Casimir bounds for Ni₈ as a polyhedron of 6 triangles and 3 quadrilaterals

All 8 sites are Ni²⁺ (s = 1). H = Σ J Sᵢ·Sⱼ over 15 bonds (model values, cm⁻¹):
J = 20 on 1–2, 1–4, 1–7, 2–3, 2–6, 2–7, 3–4, 3–5, 4–5, 4–8, 5–6, 5–8, 6–7, 6–8, 7–8
Bound E₀, the lowest of its 6561 energies, by splitting H into solvable pieces.

Bounds are rounded outwards (lower ones down, upper ones up). Gaps, the slack and its shares come from the printed numbers.

If H is a sum of pieces, E₀ is at least the sum of their lowest eigenvalues. S(A) sums the spins on the sites A, so S(A)² = Σ s(s+1) + 2Σ Sᵢ·Sⱼ. Two such spins of sizes a and b, coupled to c (written a ⊗ b → c), have S(A)·S(B) = [c(c+1) − a(a+1) − b(b+1)]/2. Images are under (1 3)(2 4)(5 7)(6 8).

Minimizing each bond, E₀ ≥ −15×20×1×(1 + 1) = −600. That would need S₂·S(1,3,6,7) = −4×2 = −8, below its minimum −5.

A star is a site with some of its neighbours. A linear program shares the couplings among stars:
  10 S₂·S(1,3,6,7) ≥ −10×1×(4 + 1) = −50; likewise S₄·S(1,3,5,8)
  10 S₅·S(3,4,6,8) ≥ −10×1×(4 + 1) = −50; likewise S₇·S(1,2,6,8)
  10 S₆·S(2,5,7,8) ≥ −10×1×(4 + 1) = −50; likewise S₈·S(4,5,6,7)
  10 S₁·S(2,4,7) ≥ −10×1×(3 + 1) = −40; likewise S₃·S(2,4,5)
Pairs in several pieces get their full J: 2×10 = 20 on 1–2, 1–4, 1–7, 2–6, 2–7, 5–6, 5–8, 6–8 (and pairs equivalent by symmetry). So E₀ ≥ −2×50 − 2×50 − 2×50 − 2×40 = −380. No weights do better: ⟨Sᵢ·Sⱼ⟩ = −1 on 1–2, 1–7, 2–6, 2–7, 3–4, 3–5, 4–5, 4–8, 5–6, 6–8, 7–8; −2 on 1–4, 2–3, 5–8, 6–7 obeys all such inequalities at this energy. But it makes S(2,6,7)² = 6 + 2×(−2×1 − 2) = −2, below its minimum 0.

Adding triangles:
  10 S₅·S(3,4,6,8) ≥ −10×1×(4 + 1) = −50; likewise S₇·S(1,2,6,8)
  10 S₂·S(1,3,6) ≥ −10×1×(3 + 1) = −40; likewise S₄·S(1,3,8)
  5 S(1,2,7)² ≥ 0; likewise S(3,4,5)²
  10 S₂·S(3,6) ≥ −10×1×(2 + 1) = −30; likewise S₄·S(1,8)
  5 S(5,6,8)² ≥ 0; likewise S(6,7,8)²
Pairs in several pieces get their full J: 2×10 = 20 on 1–2, 1–4, 1–7, 2–6, 2–7, 5–6, 5–8, 6–8 (and pairs equivalent by symmetry). Subtract the squares' s(s+1) terms, 60×2 = 120. So E₀ ≥ −2×50 − 2×40 − 2×30 − 120 = −360. Bicliques such as S(1,3)·S(2,4) gain nothing.

S(A)², S(B)² and S(A)·S(B) commute, so mixed pieces are solvable too, bonded or not:
  (20/3) S(2,7)·S(1,3,6,8) + 5 S(2,7)² + (5/3) S(1,3,6,8)² is least at 2 ⊗ 4 → 2: (20/3)×(−10) + 5×6 + (5/3)×20 = −10/3 [2 images]
  −10 S₁·S(3,5,6,8) + (5/2) S(3,5,6,8)² is least at 1 ⊗ 2 → 3: −10×2 + (5/2)×6 = −5 [2 images]
  10 S₂·S(1,3,6,7) + (5/3) S(1,3,6,7)² is least at 1 ⊗ 3 → 2: 10×(−4) + (5/3)×12 = −20 [2 images]
  5 S₅·S(3,6,8) + (5/6) S(3,6,8)² is least at 1 ⊗ 3 → 2: 5×(−4) + (5/6)×12 = −10 [2 images]
  −(20/3) S₆·S(1,3,4) + (5/3) S(1,3,4)² is least at 1 ⊗ 2 → 3: −(20/3)×2 + (5/3)×6 = −10/3 [2 images]
  (10/3) S₆·S(2,5) ≥ −(10/3)×1×(2 + 1) = −10; likewise S₈·S(4,7)
Pairs in several pieces get their full J: 10 + 20/3 + 10/3 = 20 on 1–2, 1–4, 2–6; 6×10/3 − 2×10 = 0 on 1–3; 20/3 + 10/3 − 10 = 0 on 1–5; 5 + 3×10/3 + 5/3 − 20/3 − 10 = 0 on 1–6, 1–8; 20/3 + 2×5 + 10/3 = 20 on 1–7, 5–6, 5–8; 2×10 = 20 on 2–7; 20/3 − 20/3 = 0 on 2–8; 2×5 + 2×10/3 + 2×5/3 = 20 on 6–8 (and pairs equivalent by symmetry). Subtract the squares' s(s+1) terms, (245/3)×2 = 490/3. So E₀ ≥ −2×10/3 − 2×5 − 2×20 − 2×10 − 2×10/3 − 2×10 − 490/3 = −800/3.

Any state's mean energy bounds E₀ from above. A collinear state with 2, 4, 5, 7 down frustrates 2–7, 4–5, 6–8 and gives −12×20 + 3×20 = −180. In a coupled state Sᵢ acts as gᵢS(A) (projection theorem), with g = 1 at first. Joining A to B adds the energy K times the product S(A)·S(B), where K = Σ J gᵢgⱼ over the bonds between them:
  Align S(1,3,6) to 3: g = 1/3.
  Align S(4,5,7) to 3: g = 1/3, inner bonds 20×1 = 20.
  S(1,3,6) with S₂, 3 ⊗ 1 → 2: product (6 − 12 − 2)/2 = −4, K = 3×20×(1/3) = 20, energy −80; g scales by (12 − 4)/6 = 4/3 and −1/3.
  S(1,2,3,6) with S₈, 2 ⊗ 1 → 3: product (12 − 6 − 2)/2 = 2, K = 20×(4/9) = 80/9, energy 160/9; g scales by (6 + 2)/12 = 2/3 and 1/3.
  S(1,2,3,6,8) with S(4,5,7), 3 ⊗ 3 → 0: product (0 − 12 − 12)/2 = −12, K = 6×20×(8/27)×(1/3) + 20×(−2/9)×(1/3) + 3×20×(1/3)×(1/3) = 460/27, energy −1840/9.
So E₀ ≤ 20 − 80 + 160/9 − 1840/9 = −740/3, with S = 0.

method | certified E₀ | relative gap to −258.42
15 bonds | ≥ −600.00 | 132%
+ 74 stars | ≥ −380.00 | 47%
+ 6 triangles | ≥ −360.00 | 39%
+ 8 bicliques | ≥ −360.00 | 39%
12 pieces as above | ≥ −266.67 | 3.2%
best mixed pieces found (<0.1 s) | ≥ −265.95 | 2.9%
SDP, ⟨O†O⟩ ≥ 0 for O linear in the spins (16 moments, <0.1 s) | ≥ −360.01 | 39%
SDP, O quadratic (230 moments, 0.1 s) | ≥ −261.24 | 1.1%
collinear | ≤ −180.00 | 30%
coupled | ≤ −246.66 | 4.6%
diagonalization (blocks ≤ 280, <0.1 s) | −258.43 to −258.42 | 0

Uncertified ⟨Sᵢ·Sⱼ⟩, averaged over images, in the ground state (coupled state in brackets): −1.126 (−1.259) on 1–2, −1.345 (−1.259) on 1–4, −1.295 (−1.185) on 1–7, −1.357 (−1.333) on 2–6, 0.751 (0.944) on 2–7, −1.434 (−1.259) on 5–6, −0.993 (−1.259) on 5–8, 0.676 (0.889) on 6–8. The last split's slack, −258.42 + 266.67 = 8.25, divides among its pieces by how far their means in that state (from unrounded correlations) exceed their minima:
piece | mean | minimum | share with images
(20/3) S(2,7)·S(1,3,6,8) + 5 S(2,7)² + (5/3) S(1,3,6,8)² | −2.15 | −10/3 | 29%
10 S₂·S(1,3,6,7) + (5/3) S(1,3,6,7)² | −19.18 | −20 | 20%
(10/3) S₆·S(2,5) | −9.30 | −10 | 17%
−(20/3) S₆·S(1,3,4) + (5/3) S(1,3,4)² | −2.70 | −10/3 | 15%
−10 S₁·S(3,5,6,8) + 2.5 S(3,5,6,8)² | −4.52 | −5 | 12%
5 S₅·S(3,6,8) + (5/6) S(3,6,8)² | −9.69 | −10 | 8%
Rounding makes the shares total 101%.

Diagonalization finds S = 0 for the ground state. It puts other total spins, led by 1, above −242.34, so at least 16.08 cm⁻¹ higher.